Random isotopes in a harmonic hyperkagome lattice: the zero-point energy

Atoms of mass 1 on the infinite hyperkagome lattice (corner-sharing triangles in three dimensions) have one displacement x each. A site has 4 neighbours. A bond costs ½K(x_i − x_j)², with K = 1. Independently, with probability 1/2, each atom has its mass multiplied by 1/4.
Bound the quantum ground-state energy per atom, e, with ħ = 1.

Bounds and ranges, including those in percent, are rounded outwards (lower ends down, upper ends up). Gaps and other percentages come from the printed bounds.

Let ξ = 1 or 4 be the factor on an atom's inverse mass, so that ξ_k = ⟨ξᵏ⟩ = 5/2, 17/2, 65/2, 257/2, 1025/2. With D the force-constant matrix in mass-weighted coordinates, e = ½ tr √D per atom. This is 0.95431 to 0.95437 if every ξ = 1, and 1.90862 to 1.90873 if every ξ = 4. It is jointly concave in the ξ's and, as a trace norm, jointly convex in their square roots. By Jensen's inequality, the uniform crystal with ξ = 5/2 gives e ≤ 1.5090, and that with ξ = 9/4 = ⟨√ξ⟩² gives e ≥ 1.4314. The latter is also the energy of two pure domains, up to rounding.

At most μ₀ = 1 mode per atom can have ω > 0. The moments μ_k = tr Dᵏ per atom are sums over closed walks on the atoms. Staying has the weight 4/m, and stepping along a bond −K/m. Using one atom j times brings a factor ξ_j:
μ₁ = 4ξ₁ = 10
μ₂ = 16ξ₂ + 4ξ₁² = 161
μ₃ = 64ξ₃ + 48ξ₁ξ₂ − 4ξ₁³ = 6075/2
μ₄ = 256ξ₄ + 256ξ₁ξ₃ + 132ξ₂² − 40ξ₁²ξ₂ = 61108
μ₅ = 1024ξ₅ + 1280ξ₁ξ₄ + 1360ξ₂ξ₃ − 80ξ₁²ξ₃ − 100ξ₁ξ₂² − 40ξ₁³ξ₂ = 1272075

Now 2e sums ω over the modes, and μ_k sums ω²ᵏ. By Hölder's inequality, e ≤ ½√(μ₀μ₁) ≤ 1.5812 and e ≥ ½√(μ₁³/μ₂) ≥ 1.2461. Polynomials that are nonnegative for ω ≥ 0 and have no odd power beyond ω, summed over the modes, do better:
(ω − 2)²(ω − 4)²(ω² + 12ω + 44) = ω⁶ − 48ω⁴ + 1200ω² − 3456ω + 2816 ≥ 0, so 6912e ≤ 2816μ₀ + 1200μ₁ − 48μ₂ + μ₃, or e ≤ 1.4650.
ω(ω − 3)²(ω − 5)²(79ω³ + 1264ω² + 7201ω + 15360) = 79ω⁸ − 5597ω⁶ + 145549ω⁴ − 2066175ω² + 3456000ω ≥ 0, so 6912000e ≥ 2066175μ₁ − 145549μ₂ + 5597μ₃ − 79μ₄, or e ≥ 1.3602.

Such polynomials with n double roots need the moments up to μ_2n, and the best roots are Gauss nodes. The moments are exact, from an expansion in the fluctuations of ξ with the listed number of terms.
n | μ_2n/μ_(2n−1) | terms | e ≥ | e ≤ | gap/upper bound | seconds from n − 1 to n
2 | 20.1 | 86 | 1.377 | 1.458 | 5.6% | 0.003
3 | 21.3 | 462 | 1.412 | 1.444 | 2.2% | 0.005
4 | 21.9 | 2382 | 1.4235 | 1.4390 | 1.1% | 0.009
5 | 22.3 | 12037 | 1.4297 | 1.4375 | 0.54% | 0.03
6 | 22.5 | 60169 | 1.4326 | 1.4369 | 0.30% | 0.2
8 | 22.9 | 1481510 | 1.43481 | 1.43642 | 0.11% | 7
In all, 1.43481 ≤ e ≤ 1.43642.

The random mixture lies 0.2% to 0.4% above two pure domains, so zero-point motion strictly favours demixing. At other probabilities, with n = 7 or the domains for the lower bound:
probability | μ₁ | μ₂ | e ≥ | e ≤ | excess over domains
0.1 | 5.2 | 46.76 | 1.04974 (domains) | 1.05186 | at most 0.21%
0.25 | 7 | 88.25 | 1.19396 | 1.19675 | 0.08% to 0.33%
0.75 | 13 | 238.25 | 1.67231 | 1.67401 | 0.1% to 0.3%
0.9 | 14.8 | 286.76 | 1.81409 | 1.81524 | 0.04% to 0.12%